FHe⁹⁺ at a bond length of 0.35: a two-sided bound from Temple's inequality, with a James–Coolidge function

Electrons 1 and 2 move around two fixed nuclei on the z axis: A, of charge 9, at z = −0.175, and B, of charge 2, at z = 0.175. Electron 1's distances from them are a₁ and b₁, electron 2's are a₂ and b₂, u is the distance between the electrons, and ∇ acts on the coordinates of both. E is the ground-state energy. In atomic units, without the constant Coulomb energy between A and B,
  H = −∇²/2 + V, with V = −9/a₁ − 9/a₂ − 2/b₁ − 2/b₂ + 1/u.
The task is to bound E from both sides, without a basis set. Proved bounds are rounded outwards at each step, starting from unrounded values, and the window comes from the printed bounds.

Use the prolate spheroidal coordinates λ₁ = (a₁ + b₁)/0.35 and μ₁ = (a₁ − b₁)/0.35, let p₁ = λ₁² − μ₁², and likewise for electron 2, so that V = 1/u − 440λ₁/(7p₁) − 440λ₂/(7p₂) + 40μ₁/p₁ + 40μ₂/p₂. The ground state is unique and positive, so it is a function of λ₁, μ₁, λ₂, μ₂ and u that is symmetric in 1 and 2. With Δ = ∇²,
  |∇λ₁|² = 1600(λ₁² − 1)/(49p₁), |∇μ₁|² = 1600(1 − μ₁²)/(49p₁), |∇u|² = 2, Δλ₁ = 3200λ₁/(49p₁), Δμ₁ = −3200μ₁/(49p₁), Δu = 4/u,
  ∇λ₁·∇u = (λ₁(p₁ − λ₂² − μ₂² + 1600u²/49) + 2λ₂μ₁μ₂)/(2up₁),
  ∇μ₁·∇u = −(μ₁(−p₁ − λ₂² − μ₂² + 1600u²/49) + 2λ₁λ₂μ₂)/(2up₁),
and likewise with 1 and 2 exchanged. The other products of gradients are 0.

Let E₁ be the next level among states of this form. On these states (H − E)(H − E₁) ≥ 0, as no level lies between. For a trial state with mean ⟨H⟩ < E₁ and variance σ² = ⟨H²⟩ − ⟨H⟩², that gives
  ⟨H⟩ − σ²/(E₁ − ⟨H⟩) ≤ E ≤ ⟨H⟩ (Temple's inequality).
E₁ may be replaced by a proved lower bound that is still above ⟨H⟩, but not by a variational estimate, which is too high. So first bound E₁ from below.

Leaving out the repulsion can only lower each level, and leaves sums of two orbital energies. The two orbitals have opposite angular momenta about the axis, and a larger angular momentum costs more. The lowest such state of this form is 1σ², and every other is at least as high as 1σ2σ or 1π².

To bound the orbital energies from below, let T = (k² − ∇²)/2 for one electron, and let −U be its attraction to the nuclei. By the Birman–Schwinger principle, it has as many levels below −k²/2 as kT⁻¹U has eigenvalues above k. For one nucleus of charge Z, that operator's eigenvalues are Z/n, and its eigenfunctions are the Sturmians of shell n, which are hydrogen-like orbitals that all have the exponent k. Keep the shells n ≤ N on each nucleus, and raise its other eigenvalues to Z/(N + 1). The result is the constant 11/(N + 1) plus an operator of finite rank, whose eigenvalues come from the Sturmians' overlaps, such as (1 + kR) exp(−kR) for two 1s Sturmians a distance R apart. Solving for k, separately for each parity in x and y, gives these lower bounds:
  orbital | N = 1 | N = 2 | N = 3
  1σ | −50.31 | −47.68 | −46.95
  2σ | −20.17 | −17.29 | −16.89
  1π | −15.14 | −14.13 | −13.98
Those for N = 3 were verified in interval arithmetic. They give −63.84 for 1σ2σ and −27.96 for 1π², which proves E₁ ≥ −63.84.

Now take ψ = P exp(−S), with P a polynomial and S = α(λ₁ + λ₂) + β(μ₁ + μ₂). Then
  Hψ = (WP + ∇S·∇P − ΔP/2) exp(−S), with W = V + ΔS/2 − |∇S|²/2.
If every term of P has a factor 1 + u/2 or u², the pole 1/u cancels. The variance is the mean square of Hψ/ψ − ⟨H⟩, the deviation of the local energy. The tables of regions show where that is large, but do not steer the search. Each round screens the unused terms in a fixed list of 46, with rough integrals and exponents. It shortlists the three that look best and, at random, up to three that look poorer, optimizes these more accurately, and keeps whichever gives the least σ². From round 4 on, it also keeps the runner-up, not counting near-ties, if that cuts σ² by a further 12% or so. For each state that is kept, P is optimized again after S is rounded. These rounds are only computed, and the last state is then treated rigorously.

Start with S = 1.62(λ₁ + λ₂) + 1.52(μ₁ + μ₂) and P = 1 + u/2.
Then ⟨H⟩ ≈ −86.96 and σ² ≈ 9.6. Temple's correction is about 9.6/23 ≈ 0.42.

Round 1. Of five regions, which may overlap, these have the largest shares of the variance:
  region | probability | share of σ² | mean deviation there
  an electron within 0.05 of a nucleus | 12% | 31% | −1
  μ₁μ₂ > 0.4 | 47% | 30% | 0.5
  μ₁μ₂ < −0.4 | 1% | 27% | −9
With the parameters that minimize σ² for each shortlisted term:
  term | its coefficient | ⟨H⟩ | σ²
  u² | −0.36 | −86.95 | 7.94
  u²(μ₁²μ₂ + μ₁μ₂²) | 0.17 | −86.96 | 9.16
  u²(μ₁ + μ₂) | 0.30 | −86.98 | 7.30
  λ₁λ₂(1 + u/2) | no gain (meaning under about 1%)
  μ₁μ₂u² | −0.55 | −86.98 | 7.96
Keep u²(μ₁ + μ₂). Rounded, S = 1.62(λ₁ + λ₂) + 1.52(μ₁ + μ₂) and P = 1 + u/2 + 0.3u²(μ₁ + μ₂).
Then ⟨H⟩ ≈ −86.98 and σ² ≈ 7.3. Temple's correction is about 7.3/23 ≈ 0.32.

Round 2. Of five regions, which may overlap, these have the largest shares of the variance:
  region | probability | share of σ² | mean deviation there
  an electron within 0.05 of a nucleus | 12% | 41% | within ±0.5
  μ₁μ₂ > 0.4 | 47% | 24% | 0.6
  μ₁μ₂ < −0.4 | 1% | 32% | −8
With the parameters that minimize σ² for each shortlisted term:
  term | its coefficient | ⟨H⟩ | σ²
  (1 + u/2)(λ₁μ₁² + λ₂μ₂²) | 0.051 | −87.02 | 4.94
  (1 + u/2)(λ₁μ₂² + λ₂μ₁²) | 0.040 | −87.05 | 3.30
  μ₁μ₂(1 + u/2) | no gain
  (1 + u/2)(μ₁² + μ₂²) | 0.096 | −87.05 | 2.63
  u³(λ₁μ₂ + λ₂μ₁) | −0.070 | −86.98 | 7.21
  λ₁λ₂u² | no gain
Keep (1 + u/2)(μ₁² + μ₂²). Rounded, S = 1.61(λ₁ + λ₂) + 1.38(μ₁ + μ₂) and P = (1 + u/2)(1 + 0.1(μ₁² + μ₂²)) + 0.4u²(μ₁ + μ₂).
Then ⟨H⟩ ≈ −87.05 and σ² ≈ 2.7. Temple's correction is about 2.7/23 ≈ 0.12.

Round 3. Of five regions, which may overlap, these have the largest shares of the variance:
  region | probability | share of σ² | mean deviation there
  an electron within 0.05 of a nucleus | 11% | 35% | −0.4
  an electron over 0.3 from both nuclei | 16% | 26% | −0.5
  μ₁μ₂ > 0.4 | 45% | 27% | within ±0.05
With the parameters that minimize σ² for each shortlisted term:
  term | its coefficient | ⟨H⟩ | σ²
  u² | −0.35 | −87.05 | 2.03
  u⁴ | −0.17 | −87.05 | 2.58
  (1 + u/2)(λ₁μ₁ + λ₂μ₂) | no gain
  (1 + u/2)(λ₁μ₂ + λ₂μ₁) | −0.041 | −87.06 | 1.68
One more, within 2% of the best, is left out of the table.
Keep (1 + u/2)(λ₁μ₂ + λ₂μ₁). Rounded, S = 1.63(λ₁ + λ₂) + 1.32(μ₁ + μ₂) and P = (1 + u/2)(1 + 0.11(μ₁² + μ₂²) − 0.04(λ₁μ₂ + λ₂μ₁)) + 0.5u²(μ₁ + μ₂).
Then ⟨H⟩ ≈ −87.06 and σ² ≈ 1.7. Temple's correction is about 1.7/23 ≈ 0.074.

Round 4. Of five regions, which may overlap, these have the largest shares of the variance:
  region | probability | share of σ² | mean deviation there
  an electron within 0.05 of a nucleus | 12% | 33% | −0.3
  an electron over 0.3 from both nuclei | 16% | 25% | −0.6
  μ₁μ₂ > 0.4 | 45% | 32% | within ±0.05
With the parameters that minimize σ² for each shortlisted term:
  term | its coefficient | ⟨H⟩ | σ²
  (1 + u/2)(λ₁²λ₂ + λ₁λ₂²) | no gain
  (1 + u/2)(λ₁²μ₂ + λ₂²μ₁) | −0.0057 | −87.06 | 1.64
  (1 + u/2)(μ₁³ + μ₂³) | 0.026 | −87.06 | 1.33
  u²(λ₁μ₁ + λ₂μ₂) | −0.17 | −87.06 | 1.39
  u³(μ₁ + μ₂) | −0.47 | −87.06 | 1.46
  u³(μ₁³ + μ₂³) | no gain
The table's best two together give σ² ≈ 1.15.
Keep (1 + u/2)(μ₁³ + μ₂³) and u²(λ₁μ₁ + λ₂μ₂). Rounded, S = 1.64(λ₁ + λ₂) + 1.32(μ₁ + μ₂) and P = (1 + u/2)(1 + 0.13(μ₁² + μ₂²) − 0.051(λ₁μ₂ + λ₂μ₁) + 0.02(μ₁³ + μ₂³)) + 0.68u²(μ₁ + μ₂) − 0.15u²(λ₁μ₁ + λ₂μ₂).
Then ⟨H⟩ ≈ −87.06 and σ² ≈ 1.2. Temple's correction is about 1.2/23 ≈ 0.052.

Round 5. Of five regions, which may overlap, these have the largest shares of the variance:
  region | probability | share of σ² | mean deviation there
  an electron within 0.05 of a nucleus | 12% | 31% | −0.1
  an electron over 0.3 from both nuclei | 16% | 21% | −0.4
  μ₁μ₂ > 0.4 | 45% | 38% | 0.2
With the parameters that minimize σ² for each shortlisted term:
  term | its coefficient | ⟨H⟩ | σ²
  (1 + u/2)(λ₁λ₂μ₁ + λ₁λ₂μ₂) | 0.011 | −87.06 | 1.03
  u² | −0.21 | −87.06 | 1.04
  (1 + u/2)(μ₁²μ₂ + μ₁μ₂²) | −0.012 | −87.06 | 1.07
  (1 + u/2)(λ₁ + λ₂) | 0.12 | −87.06 | 1.00
Keep (1 + u/2)(λ₁ + λ₂). Rounded, S = 1.7(λ₁ + λ₂) + 1.3(μ₁ + μ₂) and P = (1 + u/2)(1 + 0.17(μ₁² + μ₂²) − 0.08(λ₁μ₂ + λ₂μ₁) + 0.024(μ₁³ + μ₂³) + 0.09(λ₁ + λ₂)) + 0.9u²(μ₁ + μ₂) − 0.2u²(λ₁μ₁ + λ₂μ₂).
Then ⟨H⟩ ≈ −87.06 and σ² ≈ 1.0. Temple's correction is about 1.0/23 ≈ 0.043.

Round 6. With the parameters that minimize σ² for each shortlisted term:
  term | its coefficient | ⟨H⟩ | σ²
  (1 + u/2)(λ₁²μ₂ + λ₂²μ₁) | −0.024 | −87.064 | 0.775
  u³(μ₁ + μ₂) | −0.39 | −87.062 | 0.950
  u² | −0.39 | −87.063 | 0.827
  (1 + u/2)(μ₁²μ₂ + μ₁μ₂²) | −0.018 | −87.063 | 0.905
The table's best two together give σ² ≈ 0.630.
Keep (1 + u/2)(λ₁²μ₂ + λ₂²μ₁) and u². Rounded, S = 1.75(λ₁ + λ₂) + 1.32(μ₁ + μ₂) and P = (1 + u/2)(1 + 0.22(μ₁² + μ₂²) − 0.02(λ₁μ₂ + λ₂μ₁) + 0.03(μ₁³ + μ₂³) + 0.22(λ₁ + λ₂) − 0.024(λ₁²μ₂ + λ₂²μ₁)) + 1.1u²(μ₁ + μ₂) − 0.35u²(λ₁μ₁ + λ₂μ₂) − 0.4u².
Then ⟨H⟩ ≈ −87.065 and σ² ≈ 0.65. Temple's correction is about 0.65/23 ≈ 0.028.

Round 7. Of five regions, which may overlap, these have the largest shares of the variance:
  region | probability | share of σ² | mean deviation there
  u < 0.1 | 8% | 20% | −0.5
  an electron within 0.05 of a nucleus | 12% | 27% | within ±0.05
  μ₁μ₂ > 0.4 | 45% | 37% | 0.2
With the parameters that minimize σ² for each shortlisted term:
  term | its coefficient | ⟨H⟩ | σ²
  u⁴ | 0.33 | −87.065 | 0.611
  u³ | 0.54 | −87.065 | 0.580
  (1 + u/2)(λ₁³ + λ₂³) | 0.0024 | −87.065 | 0.599
  u²(λ₁λ₂μ₁ + λ₁λ₂μ₂) | no gain
Two more, within 2% of the best, are left out of the table.
Keep u³. Rounded, S = 1.75(λ₁ + λ₂) + 1.32(μ₁ + μ₂) and P = (1 + u/2)(1 + 0.22(μ₁² + μ₂²) − 0.02(λ₁μ₂ + λ₂μ₁) + 0.035(μ₁³ + μ₂³) + 0.22(λ₁ + λ₂) − 0.024(λ₁²μ₂ + λ₂²μ₁)) + 0.9u²(μ₁ + μ₂) − 0.28u²(λ₁μ₁ + λ₂μ₂) − 0.74u² + 0.55u³.
Then ⟨H⟩ ≈ −87.065 and σ² ≈ 0.60. Temple's correction is about 0.60/23 ≈ 0.026.

Round 8. With the parameters that minimize σ² for each shortlisted term:
  term | its coefficient | ⟨H⟩ | σ²
  u²(λ₁²μ₂ + λ₂²μ₁) | 0.014 | −87.065 | 0.573
  u²(λ₁λ₂μ₁ + λ₁λ₂μ₂) | no gain
  (1 + u/2)(λ₁μ₁² + λ₂μ₂²) | −0.023 | −87.066 | 0.532
  u²(μ₁³ + μ₂³) | 0.16 | −87.065 | 0.515
  (1 + u/2)(λ₁² + λ₂²) | 0.013 | −87.066 | 0.544
  u³(λ₁μ₁ + λ₂μ₂) | 0.15 | −87.065 | 0.572
Keep u²(μ₁³ + μ₂³). Rounded, S = 1.74(λ₁ + λ₂) + 1.32(μ₁ + μ₂) and P = (1 + u/2)(1 + 0.22(μ₁² + μ₂²) − 0.01(λ₁μ₂ + λ₂μ₁) + 0.03(μ₁³ + μ₂³) + 0.2(λ₁ + λ₂) − 0.024(λ₁²μ₂ + λ₂²μ₁)) + 0.7u²(μ₁ + μ₂) − 0.21u²(λ₁μ₁ + λ₂μ₂) − 0.8u² + 0.7u³ + 0.15u²(μ₁³ + μ₂³).
Then ⟨H⟩ ≈ −87.065 and σ² ≈ 0.53. Temple's correction is about 0.53/23 ≈ 0.023.

Round 9. Of five regions, which may overlap, these have the largest shares of the variance:
  region | probability | share of σ² | mean deviation there
  an electron within 0.05 of a nucleus | 12% | 28% | within ±0.05
  an electron over 0.3 from both nuclei | 16% | 20% | −0.2
  μ₁μ₂ > 0.4 | 45% | 38% | 0.2
With the parameters that minimize σ² for each shortlisted term:
  term | its coefficient | ⟨H⟩ | σ²
  (1 + u/2)(λ₁μ₂² + λ₂μ₁²) | 0.0086 | −87.065 | 0.506
  u²(λ₁λ₂μ₁ + λ₁λ₂μ₂) | 0.022 | −87.066 | 0.510
  u²(λ₁μ₂² + λ₂μ₁²) | 0.037 | −87.066 | 0.505
  μ₁μ₂u² | −0.30 | −87.066 | 0.472
Two more, within 2% of the best, are left out of the table.
Keep μ₁μ₂u². Rounded, S = 1.75(λ₁ + λ₂) + 1.32(μ₁ + μ₂) and P = (1 + u/2)(1 + 0.22(μ₁² + μ₂²) − 0.008(λ₁μ₂ + λ₂μ₁) + 0.027(μ₁³ + μ₂³) + 0.22(λ₁ + λ₂) − 0.03(λ₁²μ₂ + λ₂²μ₁)) + 0.6u²(μ₁ + μ₂) − 0.26u²(λ₁μ₁ + λ₂μ₂) − 0.9u² + 0.53u³ + 0.21u²(μ₁³ + μ₂³) − 0.3μ₁μ₂u².
Then ⟨H⟩ ≈ −87.065 and σ² ≈ 0.49. Temple's correction is about 0.49/23 ≈ 0.021.

Round 10. With the parameters that minimize σ² for each shortlisted term:
  term | its coefficient | ⟨H⟩ | σ²
  (1 + u/2)(λ₁²λ₂ + λ₁λ₂²) | no gain
  (1 + u/2)(λ₁λ₂μ₁ + λ₁λ₂μ₂) | 0.014 | −87.067 | 0.429
  (1 + u/2)(λ₁μ₂² + λ₂μ₁²) | 0.010 | −87.066 | 0.459
  u³(μ₁³ + μ₂³) | no gain
Two more, within 2% of the best, are left out of the table.
Keep (1 + u/2)(λ₁λ₂μ₁ + λ₁λ₂μ₂). Rounded, S = 1.71(λ₁ + λ₂) + 1.32(μ₁ + μ₂) and P = (1 + u/2)(1 + 0.2(μ₁² + μ₂²) − 0.029(λ₁μ₂ + λ₂μ₁) + 0.026(μ₁³ + μ₂³) + 0.15(λ₁ + λ₂) − 0.019(λ₁²μ₂ + λ₂²μ₁) + 0.014(λ₁λ₂μ₁ + λ₁λ₂μ₂)) + 0.47u²(μ₁ + μ₂) − 0.24u²(λ₁μ₁ + λ₂μ₂) − 0.8u² + 0.4u³ + 0.2u²(μ₁³ + μ₂³) − 0.3μ₁μ₂u².
Then σ² ≈ 0.44.
One more round still finds a gain, but only 10 rounds were planned, so stop here.

For the last state kept, Neumann's expansion of 1/u reduces the integrals to one dimension, where they were enclosed in interval arithmetic. One term of (Hψ)² has a factor 1/u², which that expansion can't treat. It is the square of a vector's component along the line between the electrons, and where they are close it was bounded by the whole vector's square, which adds a little to the variance. The result is ⟨H⟩ ≈ −87.06655 and σ² ≤ 0.449. Temple's correction is at most 0.449/23.2 ≤ 0.0194, which proves −87.0860 ≤ E ≤ −87.0665, a window of 0.020.